Sharing out the kinetic energy in H₅⁴⁺ as a piece of the simple cubic lattice

Nuclei 1–5, each of charge 1, are fixed at (0,0,0), (1,0,0), (1,0,1), (1,1,1) and (2,1,1), in units of 2.5. An electron in ℝ³, at distances r₁, …, r₅ from them, has H = −½Δ − 1/r₁ − … − 1/r₅ in atomic units. How well do fragments of fewer than 5 nuclei bound its ground energy E from below?

Bounds are rounded outwards (lower ones down, upper ones up). Gaps, and the percentages of them closed, come from the printed bounds.

The point group C₂ makes the sites within {1,5} and {2,4} equivalent. The distances are
site | to 1 | to 2 | to 3 | to 4 | to 5
1 | 0 | 2.5 | 3.54 | 4.33 | 6.12
2 | 2.5 | 0 | 2.5 | 3.54 | 4.33
3 | 3.54 | 2.5 | 0 | 2.5 | 3.54

If H is an average of Hamiltonians with charges on fewer sites, E is at least the average of their ground energies, since H's ground state is a trial state for each of these fragments. If each fragment's weight is shared among its images under C₂, it's enough to match the total charges 2 on {1,5}, 2 on {2,4} and 1 on {3}. Single atoms do best with charge 5 each and the weights 2/5, 2/5 and 1/5, which gives E ≥ −12.5. For more sites, a search with linear programs picks weights, and charges in steps of 0.5. Pairs are certified in spheroidal coordinates, larger fragments by Birman–Schwinger.

With nearest-neighbour pairs:
−½Δ − 3/r₁ − 2/r₂ (sites 2.5 apart) ≥ −5.304, weight 2/3
−½Δ − 2/r₂ − 3/r₃ (sites 2.5 apart) ≥ −5.304, weight 1/3
The charges add up: (2/3)(3) = 2 on {1,5}; (2/3)(2) + (1/3)(2) = 2 on {2,4}; (1/3)(3) = 1 on {3}. So E ≥ −(2/3)(5.304) − (1/3)(5.304) ≥ −5.304.

With all pairs:
−½Δ − 2.5/r₁ − 2.5/r₃ (sites 3.54 apart) ≥ −3.841, weight 2/5
−½Δ − 2.5/r₁ − 2.5/r₅ (sites 6.12 apart) ≥ −3.534, weight 1/5
−½Δ − 2.5/r₂ − 2.5/r₄ (sites 3.54 apart) ≥ −3.841, weight 2/5
The charges add up: (2/5)(2.5) + (1/5)(5) = 2 on {1,5}; (2/5)(5) = 2 on {2,4}; (2/5)(2.5) = 1 on {3}. So E ≥ −(2/5)(3.841) − (1/5)(3.534) − (2/5)(3.841) ≥ −3.780.

With triples:
−½Δ − 1.5/r₁ − 1.5/r₂ − 1.5/r₄ (sites 2.5, 4.33, 3.54 apart) ≥ −2.255, weight 2/9
−½Δ − 2/r₁ − 2/r₂ − 2/r₄ ≥ −3.457, weight 1/6
−½Δ − 1.5/r₁ − 1.5/r₃ − 1.5/r₅ (sites 3.54, 6.12, 3.54 apart) ≥ −1.997, weight 4/9
−½Δ − 2/r₂ − 2/r₃ − 2/r₄ (sites 2.5, 3.54, 2.5 apart) ≥ −3.683, weight 1/6
The charges add up: (2/9)(1.5) + (1/6)(2) + (4/9)(3) = 2 on {1,5}; (2/9)(3) + (1/6)(4) + (1/6)(4) = 2 on {2,4}; (4/9)(1.5) + (1/6)(2) = 1 on {3}. So E ≥ −(2/9)(2.255) − (1/6)(3.457) − (4/9)(1.997) − (1/6)(3.683) ≥ −2.579.

With quadruples:
−½Δ − 1/r₁ − 1/r₂ − 1/r₃ − 1/r₄ (sites 2.5, 3.54, 4.33, 2.5, 3.54, 2.5 apart) ≥ −1.744, weight 1/7
−½Δ − 1.5/r₁ − 1.5/r₂ − 1.5/r₃ − 1.5/r₄ ≥ −2.946, weight 2/7
−½Δ − 1.5/r₁ − 1/r₂ − 1.5/r₃ − 1.5/r₅ (sites 2.5, 3.54, 6.12, 2.5, 4.33, 3.54 apart) ≥ −2.453, weight 2/7
−½Δ − 1/r₁ − 1/r₂ − 1/r₄ − 1/r₅ (sites 2.5, 4.33, 6.12, 3.54, 4.33, 2.5 apart) ≥ −1.526, weight 2/7
The charges add up: (1/7)(1) + (2/7)(1.5) + (2/7)(3) + (2/7)(2) = 2 on {1,5}; (1/7)(2) + (2/7)(3) + (2/7)(1) + (2/7)(2) = 2 on {2,4}; (1/7)(1) + (2/7)(1.5) + (2/7)(1.5) = 1 on {3}. So E ≥ −(1/7)(1.744) − (2/7)(2.946) − (2/7)(2.453) − (2/7)(1.526) ≥ −2.228.

All 5 nuclei together, with 11 Sturmian shells each, give −2.0355 ≤ E ≤ −2.0271 in 2.9 s. Gaps are measured from −2.0271.
fragments | site sets tried | lower | gap/(−E) | previous gap closed | added time
atoms | 3 | −12.5 | 517% | – | –
nearest-neighbour pairs | 2 | −5.304 | 162% | 69% | 0.2 s
all pairs | 6 | −3.780 | 86% | 47% | 0.3 s
triples | 6 | −2.579 | 27% | 69% | 21 s
quadruples | 3 | −2.228 | 9.9% | 64% | 22 s

By weight, the chosen pairs are 4.06 apart, against 3.54 over all 10 pairs. Searching again without one pair and its equivalents takes −3.780 to −3.857 for {1,3}, −3.829 for {2,4} and −3.787 for {1,5}. The pair bound lets each fragment choose its own state, with these uncertified moments:
state | ⟨−½Δ⟩ | ⟨1/r⟩ at 1,5 | ⟨1/r⟩ at 2,4 | ⟨1/r⟩ at 3
{1,3}, charges 2.5, 2.5 | 3.08 | 1.38 | – | 1.38
{1,5}, charges 2.5, 2.5 | 3.12 | 1.33 | – | –
{2,4}, charges 2.5, 2.5 | 3.08 | – | 1.38 | –
all 5 | 0.48 | 0.336 | 0.563 | 0.721
On average they pay 3.09 of kinetic energy for 6.87 of attraction, where the real state pays 0.48 for 2.5.

The nuclei repel by at least 3.073, so the −2.579 from triples, unlike the atoms' bound, puts this geometry above −0.5, the energy of hydrogen and 4 distant bare nuclei.